A biaxial molecular magnet of spin 12 in a field along its medium axis: bounds from sums of squares

A giant spin has the anisotropy D S_z² + E′(S_x² − S_y²), with D = −1 and E′ = −0.3, so that z is its easy axis and y its hard one. The Zeeman field is (20, 0, 0). On the 25 states of S = 12, with [S_x, S_y] = iS_z,
H = −0.3 S_x² + 0.3 S_y² − S_z² − 20 S_x.
Bound the lowest eigenvalue E.

Bounds are rounded outwards (lower ones down, upper ones up). Gaps and percentages come from the printed numbers, unless stated otherwise.

A coherent state along the unit vector n has ⟨S_x²⟩ = 138 n_x² + 6, so ⟨H⟩ = −41.4 n_x² + 41.4 n_y² − 138 n_z² − 240 n_x − 6. At n = (1, 0, 0), E ≤ −287.40. At the unrounded minimum the curvatures of ⟨H⟩/S are 3.900 and 33.80, so harmonic fluctuations would lower its −287.400 by (√33.80 − √3.900)²/4, to −291.084 (uncertified). With m the projection on the unrounded best n, the states m = 11 and 10 lie 18.9 and 37.8 above m = 12, and |⟨12|H|10⟩| ≈ 10.8. Mixing m ≥ 10 gives E ≤ −290.267, m ≥ 8 gives E ≤ −290.842, m ≥ 4 gives E ≤ −290.957 and m ≥ −4 gives E ≤ −290.958.

Berezin–Lieb. H is an integral over coherent-state projectors, which resolve the identity, of a function found by S_x → 13 n_x and S_x² → 13·13.5 n_x² − 6.5. So E is at least that function's minimum on the sphere. The function is −52.65 n_x² + 52.65 n_y² − 175.5 n_z² − 260 n_x + 6.5. Adding 182.52 (n² − 1) and completing squares, E ≥ 6.5 − 182.52 − 130²/129.87 ≥ −306.16.

Real squares. Adding 1.1 times the Casimir S_x² + S_y² + S_z² = 156 gives H + 171.6 = 0.8 S_x² + 1.4 S_y² + 0.1 S_z² − 20 S_x. Completing each square, E ≥ −171.6 − 10²/0.8 ≥ −296.60. Equality would need the sharp values S_x = 12.5, S_y = 0 and S_z = 0, against ΔS_y ΔS_z ≥ |⟨S_x⟩|/2 = 6.25.

Complex squares are positive too, and bring in the commutators:
A = 0.841 S_x − 9.775, A†A = 0.707281 S_x² − 16.44155 S_x + 95.550625,
B = 0.141 S_z − 0.45 iS_y, B†B = 0.2025 S_y² + 0.019881 S_z² − 0.06345 S_x.
With 1.141 times the Casimir,
H + 177.996 = 0.841 S_x² + 1.441 S_y² + 0.141 S_z² − 20 S_x = A†A/0.841 + B†B/0.141 + r S_y² − 9.775²/0.841,
where r = 1.441 − 0.45²/0.141 ≈ 0.0048 > 0. So E ≥ −177.996 − 9.775²/0.841 ≥ −291.62.

Diagonalization gives E ≤ −290.95868, which is about 3.56 below the best coherent state's −287.400. Gaps are shares of that 3.56. The ground state's unrounded moments give ⟨A†A/0.841⟩ ≈ 0.50, ⟨B†B/0.141⟩ ≈ 0.15 and ⟨r S_y²⟩ ≈ 0.011. The harmonic estimate is too low by 3.5%. The best sums of squares of polynomials of degree d in the spin give these bounds, beside the (uncertified) moments of their dual solutions. Each row has its own certificate, which isn't printed, so d = 1 can beat the rounded squares above.
d | operators | E ≥ | gap | ⟨S_x²⟩ | ⟨S_y²⟩ | ⟨S_z²⟩ | ⟨S_x⟩ | time
1 | 4 | −291.60239 | 18% | 135.51 | 1.81 | 18.68 | 11.64 | 10 ms
2 | 9 | −290.95893 | 0.0070% | 138.61 | 2.30 | 15.09 | 11.75 | 40 ms
exact | – | −290.95869 | – | 138.62 | 2.30 | 15.08 | 11.75 | –

For other spins, with the linear terms multiplied by S/12, the energy, that scale and each method's gap are below. The row S = 12 uses the figures above, and the others unrounded ones.
S | E ≤ | scale | Berezin–Lieb | real squares | d = 1 | d = 2
3 | −19.41 | 0.667 | 678% | 226% | 64% | ≤0.01%
6 | −74.49 | 1.59 | 492% | 183% | 34% | ≤0.01%
12 | −290.95 | 3.56 | 427% | 158% | 18% | 0.0070%
24 | −1148.81 | 7.62 | 393% | 144% | 9.7% | ≤0.01%
48 | −4563.84 | 15.8 | 374% | 136% | 5.1% | ≤0.01%